Sum-rule bounds on the frontier π polarizability of the thionine cation

The thionine cation, C₁₂H₁₀N₃S⁺, has the SMILES Nc1ccc2nc3ccc(N)cc3[s+]c2c1, whose order numbers its heavy atoms. It is held planar, with these (y, z) in Å and their images under y → −y: N1 (−5.00, 0.90), C2 (−3.76, 0.37), C3 (−3.60, −1.05), C4 (−2.35, −1.60), C5 (−1.18, −0.78), N6 (0, −1.41), C12 (2.62, 1.20), C13 (1.35, 0.65), S14 (0, 1.70), H on N1 (−5.83, 0.32), H on N1 (−5.15, 1.90). The other hydrogens lie on the outer bisectors, with C–H = 1.09 Å. Ĥ is the Coulomb Hamiltonian of 8 of its 18 valence π electrons (110 electrons in all are frozen) in 9 orbitals: π₆² π₇² π₈² π₉² of Hartree–Fock (RHF) in 6-31G, and the lowest 5 of the 7 virtual π combinations closest to the STO-3G space. Its rounded integrals define a finite-basis problem, not the continuum one. Energies are in Eh, with totals counted from E(RHF) = −1020.618 Eh. The Fock levels are π₆ −0.509, π₇ −0.505, π₈ −0.446 (30% on S14), π₉ −0.410 (17% each on C5 and C7), π₁₀ −0.089 (27% on N6), π₁₁ 0.048 (17% each on C13 and C15), π₁₂ 0.089 (18% each on C4 and C8), π₁₃ 0.101 (14% each on C4 and C8) and π₁₄ 0.160 (18% on N6). Percentages are uncertified weights of orbitals on atoms and, below, of vectors in excitations i → a of the RHF determinant (only the largest are listed).

ψ is the lowest of 2676 ¹A₁ states (in C₂v). An excited state n, at ω above it, has strength s = |⟨n|Y|ψ⟩|², where Y sums the electrons' coordinates. Bound α_yy = 2Σs/ω, and likewise α_zz, in atomic units, from the sums m_k = Σsωᵏ, which are expectation values in ψ, and a sharp floor under ω. Bounds are rounded outwards. Widths are taken from the printed bounds; other table entries, intermediate steps and diagnostics use unrounded values.

Y takes ψ into 2616 excited ¹B₂ states, as 63% π₉ → π₁₀ and 19% π₈ → π₁₁. The lowest (83% π₉ → π₁₀) has ω ≥ Δ = 0.167. Both ψ and Δ come from an untimed diagonalization, and are then verified. The sums are m₀ = 27.6195, m₁ = 7.09530, m₂ = 2.21954 and m₃ = 0.867827. Putting every ω at Δ gives Unsöld's α_yy ≤ 2m₀/Δ = 55.239/0.167 ≈ 331. The mean is a₁ = m₁/m₀ = 0.25689, so by convexity α_yy ≥ 55.239/0.25689 ≈ 215. With the variance b₁² = m₂/m₀ − a₁² ≈ 0.014366, the worst case is a 2×2 matrix with elements a₁, b₁ and a* that has one level at Δ. That needs a* = 0.167 + 0.014366/(0.25689 − 0.167) ≈ 0.3268, so α_yy ≤ 55.239/(0.25689 − 0.014366/0.3268) ≈ 260. From m₃ the true element is a₂ ≈ 0.4932, and 55.239/(0.25689 − 0.014366/0.4932) ≈ 242 is a lower bound again. In general the sums through m_2k fix k Lanczos steps, and α_yy = 2m₀/(a₁ − b₁²/(a₂ − b₂²/…)). As the derivatives of 1/ω alternate in sign, this is too low when cut off after a_k (Gauss), and too high when closed by the a* that puts a pole at Δ (Radau):
k | a_k | b_k | a* | α_yy ≥ | ≤ | width/middle
1 | 0.2569 | 0.1199 | 0.3268 | 215 | 260 | 19%
2 | 0.4932 | 0.2921 | 0.6798 | 242 | 254 | 4.8%
3 | 0.8956 | 0.3904 | 0.8736 | 250.1 | 252.8 | 1.1%
4 | 1.159 | 0.4591 | 0.9060 | 251.95 | 252.54 | 0.23%
5 | 1.326 | 0.6108 | 1.054 | 252.31 | 252.49 | 0.071%
6 | 1.548 | 0.7326 | 1.254 | 252.417 | 252.473 | 0.022%

The 6 steps take 42 ms. At k = 2, Gauss puts the rounded strengths 23.50 at 0.207 and 4.11 at 0.543, and Radau 15.83 at 0.167, 11.45 at 0.362 and 0.34 at 0.901. The uncertified spectrum's main lines are 15.1 at 0.167 (83% π₉ → π₁₀), 4.55 at 0.298 (62% π₈ → π₁₁) and 3.01 at 0.354 (54% π₈ → π₁₂). Radau's pole at Δ gives 75% of its bound, and the real level 71% of α_yy. The upper side has 10% of the unrounded slack. The oscillator strengths sum to 2m₁ = 14.2, against 8 active electrons, and Kirkwood's continuum formula 4m₀²/8 = 381.4 is no lower bound here: it exceeds the upper one.

Z takes ψ into 2675 excited ¹A₁ states, as 26% π₉ → π₁₁, 20% π₆ → π₁₂ and 15% π₇ → π₁₀. The lowest (83% π₈ → π₁₀) has ω ≥ Δ = 0.182. Here m₀ = 7.732, so α_zz ≤ 15.46/0.182 ≈ 85.0, and then:
k | a_k | b_k | a* | α_zz ≥ | ≤ | width/middle
1 | 0.3717 | 0.1073 | 0.2427 | 41.6 | 47.7 | 14%
2 | 0.5082 | 0.2734 | 0.4636 | 44.3 | 45.7 | 3.1%
3 | 0.7712 | 0.3566 | 0.5952 | 44.99 | 45.37 | 0.84%
4 | 1.062 | 0.4924 | 0.7018 | 45.16 | 45.28 | 0.27%

By each table's last row, the difference α_yy − α_zz lies in [207.137, 207.313], and its sign is settled at k = 1. At a frequency ν < 0.167, 2/ω becomes 1/(ω − ν) + 1/(ω + ν). At k = 6, the ν² coefficient of α_yy lies in [7083, 7108], and α_yy(ν) in:
ν | k = 1 | k = 2 | k = 6
0.05 | [223, 281] | [256, 274] | [271.73, 271.88]
0.1 | [253, 381] | [312, 365] | [359.34, 360.34]
0.15 | [326, 1151] | [496, 1059] | [980, 1023]